Blume–Capel model on the garnet lattice, with J₁, J₂ and D

The infinite garnet lattice has sites (0,2,−3), (−1,0,−2), (3,0,−2), (0,−2,−1), (2,−3,0), (−2,−1,0), (2,1,0), (−2,3,0), (0,2,1), (−3,0,2), (1,0,2), (0,−2,3), repeated with periods (4,4,4), (4,−4,4) and (−4,4,4), with metric R² = x² + y² + z². Each site has a spin S = 0 or ±1, and H = Σ J SᵢSⱼ + Σ D Sᵢ², counting each pair once, with couplings labelled by symmetry class.

class | R² | example | pairs per site
1 | 6 | (2,1,0) to (0,2,1) | 2
2 | 14 | (−2,−1,0) to (0,2,1) | 4

Bound the ground-state energy per site, E₀, for (J₁, J₂, D) = (3, −1, 2), (12, −1, −1) and (3, 1, −1).

With spatial averages Q = ⟨S²⟩ and C = ⟨SᵢSⱼ⟩, the energy per site is E = 2J₁C₁ + 4J₂C₂ + DQ. An inequality that holds in every state of a small cluster can be averaged over all the cluster's symmetry images. That makes it a linear constraint on these moments in any configuration, periodic or not. Below, a, b, c, … are the values on a cluster's sites, in order, and brackets give the classes of their pairs. Each step adds a constraint that the last optimum violates, and minimizes E again. The steps were picked from a wider search, with the final certificate known.

For (3, −1, 2), E = 2Q + 6C₁ − 4C₂. Term by term, E ≥ −10 at the moments (Q, C₁, C₂) = (0, −1, 1).
On the pair a (−2,−1,0), b (0,2,1) [in class 2], the integer N = a−b has ⟨N⟩ = 0 and ⟨N²⟩ = 2Q − 2C₂, so N(N−1) ≥ 0 gives L₁ = Q − C₂ ≥ 0. It was −1 at the last optimum; now linear programming gives E ≥ −8 at (1, −1, 1).
On the triangle a (−2,−1,0), b (0,2,1), c (1,0,2) [bc in class 1; ab, ac in 2], (b+c−2a)(b+c−2a−1) ≥ 0 gives L₂ = 3Q + C₁ − 4C₂ ≥ 0. It was −2; now E ≥ −6 at (1, −1, 1/2).
On (2,1,0), (0,2,1), (1,0,2) [all pairs in class 1], a² + b² + c² + 2ab + 2ac + 2bc ≥ 0 in all 3³ states, so L₃ = Q + 2C₁ ≥ 0. It was −1; now E ≥ −7/2 at (1, −1/2, 5/8).
On the sites of L₂, −ab − ac + bc ≥ −1 in all 3³ states, so L₄ = 1 + C₁ − 2C₂ ≥ 0. It was −3/4; now E ≥ −2 at (4/7, −2/7, 5/14).
The certificate is E + 2 = 2L₃ + 2L₄, in which no term is negative. From above, a search of periodic cells suggests S = −1 where 2x + y + z ≡ 5, 7 mod 8; S = +1 for 1, 3; otherwise S = 0 (12-site cell). Per cell SᵢSⱼ sums to −8 over 24 and 16 over 48 pairs, and the moments are (2/3, −1/3, 1/3), so E₀ = −2.
Relative to the ordering energy (a uniformly random configuration’s energy minus this one’s), 4/3 + 2 = 10/3, the gap went 240%, 180%, 120%, 45%, 0, and dropping one constraint reopens it to 100% (L₃) or 45% (L₄).

For (12, −1, −1), E = −Q + 24C₁ − 4C₂. With L₁ to L₄, E ≥ −14 at (1, −1/2, 1/4).
On the sites of L₃, ab + ac + bc ≥ −1 in all 3³ states, so L₅ = 1 + 3C₁ ≥ 0. It was −1/2; now E ≥ −31/3 at (1, −1/3, 1/3).
The certificate is E + 31/3 = 2L₄ + (22/3)L₅ + (1 − Q). Take S = −1 at (−1,0,−2), (2,1,0), (−2,3,0), (0,2,1), (5,0,2), (0,−2,3); otherwise S = +1, with periods (4,4,4), (4,−4,4), (−4,4,4) (12-site cell). Per cell SᵢSⱼ sums to −8 over 24 and 16 over 48 pairs, which matches the optimum, so E₀ = −31/3.
Relative to the ordering energy, −2/3 + 31/3 = 29/3, the gap went 38%, 0, and dropping one constraint reopens it to 14% (L₄) or 38% (L₅). For general couplings the multipliers are −2J₂ on L₄, (2J₁ + 2J₂)/3 on L₅ and −D on (1 − Q). Varying J₂ alone, the proof holds for −12 ≤ J₂ ≤ 0. Below −12 the structure is beaten by S = +1 everywhere, with moments (1, 1, 1). Above 0 it is beaten by S = −1 where x ≡ 1, 2 mod 4; otherwise S = +1 (12-site cell), with moments (1, −1/3, −1/3).

For (3, 1, −1), E = −Q + 6C₁ + 4C₂. With L₁ to L₅, E ≥ −7 at (1, −1/3, −1).
On the sites of L₂, ab + ac + bc ≥ −1 in all 3³ states, so L₆ = 1 + C₁ + 2C₂ ≥ 0. It was −4/3; now E ≥ −13/3 at (1, −1/3, −1/3).
The certificate is E + 13/3 = (4/3)L₅ + 2L₆ + (1 − Q). Take S = −1 where x ≡ 1, 2 mod 4; otherwise S = +1 (12-site cell). Per cell SᵢSⱼ sums to −8 over 24 and −16 over 48 pairs, which matches the optimum, so E₀ = −13/3.
Relative to the ordering energy, −2/3 + 13/3 = 11/3, the gap went 73%, 0, and dropping one constraint reopens it to 18% (L₅) or 73% (L₆). In this structure (1,0,2), (1,4,6), (3,0,6) and (3,4,2) and their periodic copies can each change at no cost, and no two share a term, so the residual entropy is at least (1/3) ln 2 per site.

The searches whose results were kept took 0.4 s.